Casimir bounds for Cu₁₀ as a ring of 10

All 10 sites are Cu²⁺ (s = 1/2). H = Σ J Sᵢ·Sⱼ over 10 bonds (model values, cm⁻¹):
J = 20 on 1–2, 1–10, 2–3, 3–4, 4–5, 5–6, 6–7, 7–8, 8–9, 9–10
Bound E₀, the lowest of its 1024 energies, by splitting H into solvable pieces.

Bounds are rounded outwards (lower ones down, upper ones up). Gaps, the slack and its shares come from the printed numbers.

If H is a sum of pieces, E₀ is at least the sum of their lowest eigenvalues. S(A) sums the spins on the sites A, so S(A)² = Σ s(s+1) + 2Σ Sᵢ·Sⱼ. Two such spins of sizes a and b, coupled to c (written a ⊗ b → c), have S(A)·S(B) = [c(c+1) − a(a+1) − b(b+1)]/2. Images are under the 20 symmetries generated by (2 10)(3 9)(4 8)(5 7) and (1 2 3 4 5 6 7 8 9 10).

Minimizing each bond, E₀ ≥ −10×20×(1/2)×(1/2 + 1) = −150. That would need S₁·S(2,10) = −2×0.75 = −1.5, below its minimum −1.

A star is a site with some of its neighbours. A linear program shares the couplings among stars:
  10 S₁·S(2,10) ≥ −10×(1/2)×(1 + 1) = −10 [10 images]
Pairs in several pieces get their full J: 2×10 = 20 on 1–2 (and pairs equivalent by symmetry). So E₀ ≥ −10×10 = −100.

Any state's mean energy bounds E₀ from above. A collinear state with 2, 4, 6, 8, 10 down satisfies every bond and gives −10×5 = −50. In a coupled state Sᵢ acts as gᵢS(A) (projection theorem), with g = 1 at first. Joining A to B adds the energy K times the product S(A)·S(B), where K = Σ J gᵢgⱼ over the bonds between them:
  Align S(2,10) to 1: g = 1/2.
  Align S(3,5) to 1: g = 1/2.
  S₁ with S(2,10), 1/2 ⊗ 1 → 1/2: product (0.75 − 0.75 − 2)/2 = −1, K = 2×20×(1/2) = 20, energy −20; g scales by (0.75 − 1)/0.75 = −1/3 and 4/3.
  S(1,2,10) with S₈, 1/2 ⊗ 1/2 → 1: product (2 − 0.75 − 0.75)/2 = 0.25, K = 0, energy 0; g scales by 1/2 and 1/2.
  S(1,2,8,10) with S₉, 1 ⊗ 1/2 → 1/2: product (0.75 − 2 − 0.75)/2 = −1, K = 20×(1/2) + 20×(1/3) = 50/3, energy −50/3; g scales by (2 − 1)/0.75 = 4/3 and −1/3.
  S(3,5) with S₄, 1 ⊗ 1/2 → 1/2: product (0.75 − 2 − 0.75)/2 = −1, K = 2×20×(1/2) = 20, energy −20; g scales by (2 − 1)/0.75 = 4/3 and −1/3.
  S(3,4,5) with S₇, 1/2 ⊗ 1/2 → 1: product (2 − 0.75 − 0.75)/2 = 0.25, K = 0, energy 0; g scales by 1/2 and 1/2.
  S(3,4,5,7) with S₆, 1 ⊗ 1/2 → 1/2: product (0.75 − 2 − 0.75)/2 = −1, K = 20×(1/3) + 20×(1/2) = 50/3, energy −50/3; g scales by (2 − 1)/0.75 = 4/3 and −1/3.
  S(1,2,8,9,10) with S(3…7), 1/2 ⊗ 1/2 → 0: product (0 − 0.75 − 0.75)/2 = −0.75, K = 20×(4/9)×(4/9) + 20×(2/3)×(2/3) = 1040/81, energy −260/27.
So E₀ ≤ −2×20 − 2×50/3 − 260/27 = −2240/27, with S = 0.

method | certified E₀ | relative gap to −90.308
10 bonds | ≥ −150.000 | 66%
+ 10 stars | ≥ −100.000 | 11%
+ mixtures of S(A)², S(B)², S(A)·S(B) (0.1 s) | ≥ −100.000 | 11%
SDP, ⟨O†O⟩ ≥ 0 for O linear in the spins (5 moments, <0.1 s) | ≥ −150.001 | 66%
SDP, O quadratic (51 moments, 0.1 s) | ≥ −90.364 | 0.062%
collinear | ≤ −50.000 | 45%
coupled | ≤ −82.962 | 8.1%
diagonalization (blocks ≤ 90, <0.1 s) | −90.309 to −90.308 | 0

Uncertified ⟨Sᵢ·Sⱼ⟩, averaged over images, in the ground state (coupled state in brackets): −0.452 (−0.415) on 1–2. The last split's slack, −90.308 + 100 = 9.692, divides among its pieces by how far their means in that state (from unrounded correlations) exceed their minima:
piece | mean | minimum | share with images
10 S₁·S(2,10) | −9.03 | −10 | 100%

Diagonalization finds S = 0 for the ground state. It puts other total spins, led by 1, above −81.845, so at least 8.463 cm⁻¹ higher.